Which excitation classes a density-matrix bound needs: the tetrazolide ion (CHN₄⁻), (6e, 6o)

The model geometry is planar C2v, with these bond lengths in Å: C–N1, C–N4 1.33; N1–N2, N3–N4 1.33; N2–N3 1.30; C–H 1.08. Angle: N4–C–N1 112°. H is the Coulomb Hamiltonian of 6 electrons in the 6 natural orbitals of a ¹A₁ CASSCF/cc-pVDZ solution, with 15 inner orbitals (8 a₁, 1 b₁, 6 b₂) kept full. This finite model is defined by its integrals in double precision, and its lower bounds say nothing about the continuum.

Orbitals (C2v labels; main atomic weights):
1 (a₁): σ(N2–N3); N2/N3 2p 89%
2 (a₂): π(N1–N2, N3–N4); N1/N4 2p 77%, N2/N3 2p 22%
3 (b₁): π(N2–N3); N2/N3 2p 92%
4 (a₂): π*(N–N); N2/N3 2p 78%, N1/N4 2p 20%
5 (b₁): π*(C–N); N1/N4 2p 48%, C 2p 41%
6 (b₂): σ*(N2–N3); N2/N3 2p 68%, N2/N3 2s 28%

The determinant Φ with occupations |222000⟩ lies at −256.2198 hartree. E is H's lowest singlet eigenvalue, in millihartree (mEh) from there, and −E will be called the correlation energy. If operators are sorted by whether each index is filled or empty in Φ, which classes tighten the lower bound?

Energy bounds are rounded outwards (lower ones down, upper ones up). The gaps and percentages that follow come from the printed numbers.

⟨H⟩ is linear in the one- and two-electron density matrices (the moments), so its minimum under conditions that every state obeys is a lower bound, here certified in interval arithmetic. The minimizing moments are called the optimum. With annihilators a, occupations n = a†a and their total N, ⟨B†B⟩ ≥ 0 for any linear combination B of monomials aa (D), a†a† (Q) or a†a (G). For aaa (T1) or a†aa (T2), the three-electron terms cancel in ⟨B†B + BB†⟩ ≥ 0. The moments are spin-invariant, and obey the sum rules ⟨X(N − 6)⟩ = ⟨XS_z⟩ = 0 for X = 1 or a†a.

Full CI (52 ¹A₁ functions) gives a state Ψ with the leading weights |222000⟩ 0.938, |220200⟩ 0.018, |202020⟩ 0.012, |121101⟩ 0.012, |211110⟩ 0.0086, |022002⟩ 0.0059 and occupations 1.974, 1.959, 1.940, 0.066, 0.035, 0.026. Ψ proves E ≤ −87.529 and is numerically exact, so a lower bound's gap to that is its own slack. DQG gives E ≥ −95.54 in 0.03 s, a gap of 8.011 mEh, or 9.2% of the correlation energy.

Write o for an annihilator on the filled orbitals 1, 2 and 3, and v for one on the empty 4, 5 and 6. The column Φ has ⟨B†B⟩, or ⟨B†B + BB†⟩, in Φ for a monomial B on distinct spin orbitals. Moments are uncertified. Barring one class of monomials from the B of DQG gives:
class | monomials | Φ | E ≥ without it | factor on the gap
oo (D) | C(6,2) = 15 | 1 | −99.15 | ×1.45
ov (D) | 6×6 = 36 | 0 | −96.64 | ×1.14
vv (D) | C(6,2) = 15 | 0 | −99.21 | ×1.46
o†o† (Q) | C(6,2) = 15 | 0 | −98.45 | ×1.36
o†v† (Q) | 6×6 = 36 | 0 | −96.05 | ×1.06
v†v† (Q) | C(6,2) = 15 | 1 | −98.42 | ×1.36
o†o (G) | 6×6 = 36 | 0 | −126.9 | ×4.91
o†v (G) | 6×6 = 36 | 0 | −369 | ×35.1
v†o (G) | 6×6 = 36 | 1 | −345 | ×32.1
v†v (G) | 6×6 = 36 | 0 | −125.0 | ×4.68

Without vv, the optimum violates D, for example on orbitals 2 [π(N1–N2, N3–N4)], 3 [π(N2–N3)] and 4 [π*(N–N)]. Take B₁ = a₂↓a₂↑, B₂ = a₃↓a₃↑ and B₃ = a₄↓a₄↑.
rounded mean of | Ψ | optimum
B₁†B₁ = n₂↑n₂↓ | 0.975 | 0.969
B₂†B₂ = n₃↑n₃↓ | 0.959 | 0.957
B₃†B₃ = n₄↑n₄↓ | 0.022 | 0.019
B₁†B₂ = a†₂↑a†₂↓a₃↓a₃↑ | 0.009 | 0.018
B₁†B₃ = a†₂↑a†₂↓a₄↓a₄↑ | −0.054 | −0.093
B₂†B₃ = a†₃↑a†₃↓a₄↓a₄↑ | −0.135 | −0.141
For B = B₁ + B₂ + 7B₃, the last column gives ⟨B†B⟩ = 0.969 + 0.957 + 49×0.019 + 2×0.018 − 14×0.093 − 14×0.141 = −0.383, against 0.384 in Ψ.

Without o†o†, the optimum violates Q, for example on orbitals 2 [π(N1–N2, N3–N4)], 3 [π(N2–N3)] and 4 [π*(N–N)]. Take B₁ = a†₄↑a†₄↓, B₂ = a†₃↑a†₃↓ and B₃ = a†₂↑a†₂↓.
rounded mean of | Ψ | optimum
B₁†B₁ = (1−n₄↑)(1−n₄↓) = 1 − n₄↑ − n₄↓ + n₄↑n₄↓ | 0.957 | 0.956
B₂†B₂ = (1−n₃↑)(1−n₃↓) = 1 − n₃↑ − n₃↓ + n₃↑n₃↓ | 0.020 | 0.020
B₃†B₃ = (1−n₂↑)(1−n₂↓) = 1 − n₂↑ − n₂↓ + n₂↑n₂↓ | 0.016 | 0.018
B₁†B₂ = a₄↓a₄↑a†₃↑a†₃↓ = a†₃↑a†₃↓a₄↓a₄↑ | −0.135 | −0.142
B₁†B₃ = a₄↓a₄↑a†₂↑a†₂↓ = a†₂↑a†₂↓a₄↓a₄↑ | −0.054 | −0.094
B₂†B₃ = a₃↓a₃↑a†₂↑a†₂↓ = a†₂↑a†₂↓a₃↓a₃↑ | 0.009 | −0.006
For B = B₁ + 4B₂ + 3B₃, the last column gives ⟨B†B⟩ = 0.956 + 16×0.020 + 9×0.018 − 8×0.142 − 6×0.094 − 24×0.006 = −0.406, against 0.233 in Ψ.

Without o†v, the optimum violates G, for example on orbitals 1 [σ(N2–N3)], 3 [π(N2–N3)], 4 [π*(N–N)] and 6 [σ*(N2–N3)]. Take B₁ = a†₆↓a₁↓, B₂ = a†₄↓a₃↓ and B₃ = a†₁↑a₆↑.
rounded mean of | Ψ | optimum
B₁†B₁ = n₁↓(1−n₆↓) = n₁↓ − n₁↓n₆↓ | 0.986 | 0.911
B₂†B₂ = n₃↓(1−n₄↓) = n₃↓ − n₃↓n₄↓ | 0.964 | 0.874
B₃†B₃ = (1−n₁↑)n₆↑ = n₆↑ − n₁↑n₆↑ | 0.012 | 0.089
B₁†B₂ = a†₁↓a₆↓a†₄↓a₃↓ = −a†₁↓a†₄↓a₆↓a₃↓ | 0.014 | 0.003
B₁†B₃ = a†₁↓a₆↓a†₁↑a₆↑ = a†₁↑a†₁↓a₆↓a₆↑ | −0.079 | −0.284
B₂†B₃ = a†₃↓a₄↓a†₁↑a₆↑ = −a†₁↑a†₃↓a₆↑a₄↓ | −0.062 | −0.277
For B = B₁ + B₂ + 3B₃, the last column gives ⟨B†B⟩ = 0.911 + 0.874 + 9×0.089 + 2×0.003 − 6×0.284 − 6×0.277 = −0.774, against 1.240 in Ψ.

Now add one three-index class to DQG. An eigenvalue is the least value of a condition's mean square over B with coefficients of norm 1, here at the DQG optimum (– if above −10⁻⁵).
class | monomials | Φ | eigenvalue | E ≥ | gap closed
ooo (T1) | C(6,3) = 20 | 1 | – | −95.54 | 0%
oov (T1) | C(6,2)×6 = 90 | 0 | −0.0050 | −92.25 | 41%
ovv (T1) | 6×C(6,2) = 90 | 0 | −0.0039 | −92.76 | 35%
vvv (T1) | C(6,3) = 20 | 1 | – | −95.54 | 0%
o†oo (T2) | 6×C(6,2) = 90 | 0 | – | −95.54 | 0%
o†ov (T2) | 6×6×6 = 216 | 0 | −0.0055 | −92.76 | 35%
o†vv (T2) | 6×C(6,2) = 90 | 1 | – | −95.54 | 0%
v†oo (T2) | 6×C(6,2) = 90 | 1 | – | −95.54 | 0%
v†ov (T2) | 6×6×6 = 216 | 0 | −0.0048 | −92.89 | 33%
v†vv (T2) | 6×C(6,2) = 90 | 0 | – | −95.54 | 0%

Within oov, the DQG optimum violates T1, for example on orbitals 2 [π(N1–N2, N3–N4)], 3 [π(N2–N3)] and 5 [π*(C–N)]. For B = a₅↑a₃↑a₂↓ (braces are anticommutators), {B†, B} = n₂↓n₃↑n₅↑ + (1−n₂↓)(1−n₃↑)(1−n₅↑) = 1 − n₂↓ − n₃↑ − n₅↑ + n₂↓n₃↑ + n₂↓n₅↑ + n₃↑n₅↑ has the mean 0.0002 in Ψ, but −0.0019 in that optimum. Alone, this inequality gives E ≥ −95.38, closing 2.0% of the gap.

Two classes in the same B also bring their cross terms. The best six of the 21 pairs within T1 or T2:
pair | their separate shares | E ≥ | gap closed
oov with ovv | 41% and 35% | −90.08 | 68%
o†ov with v†ov | 35% and 33% | −90.61 | 62%
o†vv with v†ov | 0% and 33% | −91.46 | 51%
ovv with ooo | 35% and 0% | −91.57 | 50%
oov with vvv | 41% and 0% | −91.59 | 49%
o†oo with v†ov | 0% and 33% | −91.62 | 49%

Across oov and ovv, the DQG optimum violates T1, for example on orbitals 2 [π(N1–N2, N3–N4)], 3 [π(N2–N3)], 4 [π*(N–N)] and 5 [π*(C–N)]. Take B₁ = a₄↑a₂↓a₂↑, B₂ = a₅↑a₃↓a₂↑ and B₃ = a₅↓a₅↑a₂↑.
rounded mean of | Ψ | DQG
{B₁†, B₁} = n₂↑n₂↓n₄↑ + (1−n₂↑)(1−n₂↓)(1−n₄↑) = 1 − n₂↑ − n₂↓ − n₄↑ + n₂↑n₂↓ + n₂↑n₄↑ + n₂↓n₄↑ | 0.0371 | 0.0358
{B₂†, B₂} = n₂↑n₃↓n₅↑ + (1−n₂↑)(1−n₃↓)(1−n₅↑) | 0.0050 | 0.0062
{B₃†, B₃} = n₂↑n₅↑n₅↓ + (1−n₂↑)(1−n₅↑)(1−n₅↓) | 0.0034 | 0.0002
{B₁†, B₂} = [n₂↑ + (1−n₂↑)]a†₂↓a†₄↑a₅↑a₃↓ = a†₂↓a†₄↑a₅↑a₃↓ | 0.0123 | 0.0145
{B₁†, B₃} = [n₂↑ + (1−n₂↑)]a†₂↓a†₄↑a₅↓a₅↑ = a†₂↓a†₄↑a₅↓a₅↑ | 0.0009 | 0.0012
{B₂†, B₃} = −[n₂↑n₅↑ − (1−n₂↑)(1−n₅↑)]a†₃↓a₅↓ = (1 − n₂↑ − n₅↑)a†₃↓a₅↓ | 0.0002 | −0.0008
For B = B₁ − 2B₂ − 2B₃, the last column gives ⟨B†B + BB†⟩ = 0.0358 + 4×0.0062 + 4×0.0002 − 4×0.0145 − 4×0.0012 − 8×0.0008 = −0.0078, against 0.0195 in Ψ. Alone, this 3×3 block gives E ≥ −95.44, closing 1.2% of the gap.

Across o†ov and v†ov, the DQG optimum violates T2, for example on orbitals 1 [σ(N2–N3)], 2 [π(N1–N2, N3–N4)], 3 [π(N2–N3)], 5 [π*(C–N)] and 6 [σ*(N2–N3)]. Take B₁ = a†₁↓a₅↑a₃↑, B₂ = a†₆↓a₅↑a₂↑ and B₃ = a†₃↓a₅↑a₁↑.
rounded mean of | Ψ | DQG
{B₁†, B₁} = (1−n₁↓)n₃↑n₅↑ + n₁↓(1−n₃↑)(1−n₅↑) = n₁↓ − n₁↓n₃↑ − n₁↓n₅↑ + n₃↑n₅↑ | 0.02045 | 0.02375
{B₂†, B₂} = n₂↑n₅↑(1−n₆↓) + (1−n₂↑)(1−n₅↑)n₆↓ | 0.00270 | 0.00129
{B₃†, B₃} = n₁↑(1−n₃↓)n₅↑ + (1−n₁↑)n₃↓(1−n₅↑) | 0.00854 | 0.00111
{B₁†, B₂} = [n₅↑ + (1−n₅↑)]a†₃↑a†₆↓a₂↑a₁↓ = a†₃↑a†₆↓a₂↑a₁↓ | −0.00066 | −0.00097
{B₁†, B₃} = −[n₅↑ + (1−n₅↑)]a†₃↑a†₃↓a₁↓a₁↑ = −a†₃↑a†₃↓a₁↓a₁↑ | −0.00259 | −0.00462
{B₂†, B₃} = −[n₅↑ + (1−n₅↑)]a†₂↑a†₃↓a₆↓a₁↑ = −a†₂↑a†₃↓a₆↓a₁↑ | 0.00002 | −0.00088
For B = B₁ + 3B₂ + 4B₃, the last column gives ⟨B†B + BB†⟩ = 0.02375 + 9×0.00129 + 16×0.00111 − 6×0.00097 − 8×0.00462 − 24×0.00088 = −0.01078, against 0.15719 in Ψ. Alone, this 3×3 block gains next to nothing.

From the best pair, classes are added according to the eigenvalue that they expose at the last optimum.
added | eigenvalue | spin-adapted operators | E ≥ | gap over −E | DQG gap closed | seconds
oov, ovv | −0.0052 | 72 | −90.08 | 2.9% | 68% | 0.05
ooo | −0.0027 | 81 | −89.245 | 2.0% | 79% | 0.05
vvv | −0.00044 | 90 | −89.067 | 1.8% | 81% | 0.05
o†ov, v†vv | −0.00015 | 207 | −89.055 | 1.7% | 81% | 0.08
v†oo | −0.00036 | 243 | −88.768 | 1.4% | 85% | 0.09
v†ov | −0.00028 | 324 | −88.507 | 1.1% | 88% | 0.1
o†oo | −0.00030 | 360 | −88.006 | 0.54% | 94% | 0.2
o†vv | −0.00012 | 396 | −87.880 | 0.40% | 96% | 0.2

With 18% of the operators, oov and ovv bring 71% of what all of T1 and T2 bring.